Exact dimer ground states of a spin-(2, 2, ½) chain with one dimer and a lone spin per cell

Each cell n ∈ ℤ has spins aₙ, bₙ and cₙ of lengths 2, 2 and ½ (ħ = 1), in that order. With Tₙ = aₙ + bₙ,

H = D + λV, D = Σₙ 0.5 Tₙ², V = Σₙ [aₙ·Tₙ₊₁ + bₙ·Tₙ₊₁ + cₙ·Tₙ₊₁].

Singlets on these dimers have energy 0. Bracket the range −λ₋ ≤ λ ≤ λ₊ in which no state is lower.

Bounds are rounded outwards (lower ones down, upper ones up), but values after ≈ are rounded to the nearest. Percentages come from the printed bounds.

If C is a spin, or a sum of spins, outside a dimer of total spin T, and has length at most ℓ, then −r T²/2 ≤ C·T ≤ ℓ T²/2, with r = 1 for ℓ = ½ and ℓ + 1 otherwise, the triplet being the worst case. H ≥ 0 as long as each dimer's term in D pays for its terms in λV.

For λ > 0, the terms of V, grouped by dimer, obey (aₙ₋₁ + bₙ₋₁ + cₙ₋₁)·Tₙ ≥ −(11/2) Tₙ²/2, so λ₊ ≥ 2/11.

Any state with ⟨λV⟩ < 0 wins once |λ| > ⟨D⟩/|⟨V⟩|. Trial states that gained little or nothing are left out. As a product state that repeats every two cells, point a₁, b₁, c₁ up and a₂, b₂, c₂ down. Per cell this has ⟨D⟩ = 10 and ⟨V⟩ = −18, so λ₊ ≤ 5/9 ≈ 0.5556. Matrix-product states of bond dimension χ give λ₊ ≤ 9.9766/19.3702 ≤ 0.5151 (χ = 4), 9.9956/19.5635 ≤ 0.511 (χ = 8) and 9.9998/19.5985 ≤ 0.5103 (χ = 16). Sharing each term among its copies in a cluster, equally or optimally, gives these lower bounds on λ₊:

best cluster tried of each length | equal shares | optimized | short of 0.5103 by | time
a₁…b₂ | 0.3999 | 0.3999 | 22% | 0.06 s
a₁…c₂ | 0.3999 | 0.3999 | 22% | 0.1 s
b₁…b₃ | 0.285 | 0.403 | 21% | 4 s

So 0.403 ≤ λ₊ ≤ 0.5103. The lower bound comes from the row b₁…b₃, and the upper from the state with χ = 16, by separate certificates that are not printed.

For λ < 0, the terms of −V, grouped by dimer, obey −(aₙ₋₁ + bₙ₋₁ + cₙ₋₁)·Tₙ ≥ −(9/2) Tₙ²/2, so λ₋ ≥ 2/9.

As a product state that repeats every cell, point a₁, b₁, c₁ up. Per cell this has ⟨D⟩ = 10 and ⟨V⟩ = 18, so λ₋ ≤ 5/9 ≈ 0.5556. Clusters give these lower bounds on λ₋:

best cluster tried of each length | equal shares | optimized | short of 5/9 by | time
a₁…b₂ | 0.5555 | 0.5555 | 0.010% | 0.07 s

So 0.5555 ≤ λ₋ ≤ 5/9. The lower bound comes from the row a₁…b₂, by a separate certificate that is not printed.